Gap at charge neutrality of a Dirac cone in a square superlattice with plane group p4gm

In the infinite plane, H = σ·p + U + mσz with p = −i∇ and

U = −0.4 C₂
m = 0.2 + 0.6 C₁
C₁ = cos x cos y
C₂ = sin 2x sin y − sin x sin 2y

The coordinates are the phases of the reciprocal basis vectors b₁ and b₂, the second anticlockwise of the first, and energies are in units of ħ|b₁| times the cone's velocity. Reciprocal vectors G = (h, j) have integer entries, and |G|² = h² + j². Number the bands in order as …, −1, 1, …, continuing from the bare cones. Bound Δ = min E₁(k) − max E₋₁(k).

Bounds, including those on ‖W‖ and |k| below, are rounded outwards (lower ones down, upper ones up). Percentages and bounds on Δ come from the printed numbers.

Subdivision bounds the two entries of W = U + mσz: −0.67 ≤ 0.2 + 0.6 C₁ − 0.4 C₂ ≤ 0.81 and −0.81 ≤ −0.2 − 0.6 C₁ − 0.4 C₂ ≤ 0.67. So ‖W‖ ≤ 0.81.

H has no lowest level, so a truncated matrix A gives no bound by itself. In the window |E| < 0.68, and for |k| ≤ 0.708, an omitted wave keeps a margin d = |G| − 0.708 − 0.81 − 0.68. If every d is positive, the omitted block of H − E has an inverse between ±1/d, even while W is being switched on. So by the Schur complement, with N states kept, bands −1 and 1 lie between levels N/2 and N/2 + 1 of A − R and the same levels of A + R, where R = Σ W|p⟩⟨p|W/d over the omitted states. A bound counts only if it falls inside the window. Where a coarse search puts the edges:

states | least d | E₋₁ at Γ, in A | certified | E₁ at Γ, in A | certified
18 | (√4 − 0.708) − 1.49 ≈ −0.20 | −0.1831 | no bound | 0.1831 | no bound
42 | (√8 − 0.708) − 1.49 ≈ 0.63 | −0.1773 | [−0.1819, −0.1726] | 0.1773 | [0.1726, 0.1819]
90 | (√16 − 0.708) − 1.49 ≈ 1.80 | −0.17719 | [−0.17759, −0.17679] | 0.17719 | [0.17679, 0.17759]
162 | (√26 − 0.708) − 1.49 ≈ 2.90 | −0.17714 | [−0.17715, −0.17713] | 0.17714 | [0.17713, 0.17715]

In A, E₋₁ is too low with 18, 42 or 90 states, and E₁ is too high with 18, 42 or 90 states. The lattice's symmetries, with the spin turned to match and time reversed for each reflection, leave 1/8 of the zone, a triangle with corners Γ = (0, 0), X = (1/2, 0) and M = (1/2, 1/2).

k | bare cones | E₋₁ | E₁
Γ | 0, 0 | [−0.178, −0.177] | [0.177, 0.178]
X | −0.50, 0.50 | [−0.497, −0.496] | [0.496, 0.497]
M | −0.71, 0.71 | [−0.584, −0.583] | [0.583, 0.584]

A is affine in k. On a triangle, the top Ritz value of A + R in the centre's states up to band −1 is convex, and so greatest at a corner. Six triangles give E₋₁ ≤ −0.167:

corners | top Ritz value there
Γ, (1/8, 0), (1/16, 1/16) | −0.167, −0.203, −0.191
(1/16, 1/16), (1/8, 0), (1/8, 1/8) | −0.192, −0.203, −0.235
(1/8, 0), (1/4, 0), (1/8, 1/8) | −0.207, −0.283, −0.226
(1/8, 1/8), (1/4, 0), (1/4, 1/4) | −0.235, −0.266, −0.359
(1/4, 0), X, (1/4, 1/4) | −0.284, −0.478, −0.330
(1/4, 1/4), X, M | −0.359, −0.434, −0.539

For E₁, add to A − R a large multiple of the projector on the centre's states up to band −1. By its rank, the least eigenvalue is still at most the level that bounds E₁. That is concave, and so least at a corner. Six triangles give E₁ ≥ 0.167:

corners | least eigenvalue there
Γ, (1/8, 0), (1/16, 1/16) | 0.167, 0.203, 0.191
(1/16, 1/16), (1/8, 0), (1/8, 1/8) | 0.192, 0.203, 0.235
(1/8, 0), (1/4, 0), (1/8, 1/8) | 0.207, 0.283, 0.226
(1/8, 1/8), (1/4, 0), (1/4, 1/4) | 0.235, 0.266, 0.359
(1/4, 0), X, (1/4, 1/4) | 0.284, 0.478, 0.329
(1/4, 1/4), X, M | 0.359, 0.433, 0.539

Conversely, E₋₁ ≥ −0.177141 at Γ and E₁ ≤ 0.177141 there too, so Δ ≤ 0.354282. The slack is the distance to that, as a share of its size. Now bisect the worst cell repeatedly, each half keeping its parent's bound if that is better.

triangles | max E₋₁ ≤ | min E₁ ≥ | Δ ≥ | slack | time
6 + 6 | −0.167 | 0.167 | 0.334 | 5.7% | 0.6 s
24 + 24 | −0.177132 | 0.177132 | 0.354264 | 0.0051% | 2.5 s

So 0.354264 ≤ Δ ≤ 0.354282. Discarding the cells whose bounds rule them out puts the maximum within 0.004 of Γ and the minimum within 0.004 of Γ, up to symmetry.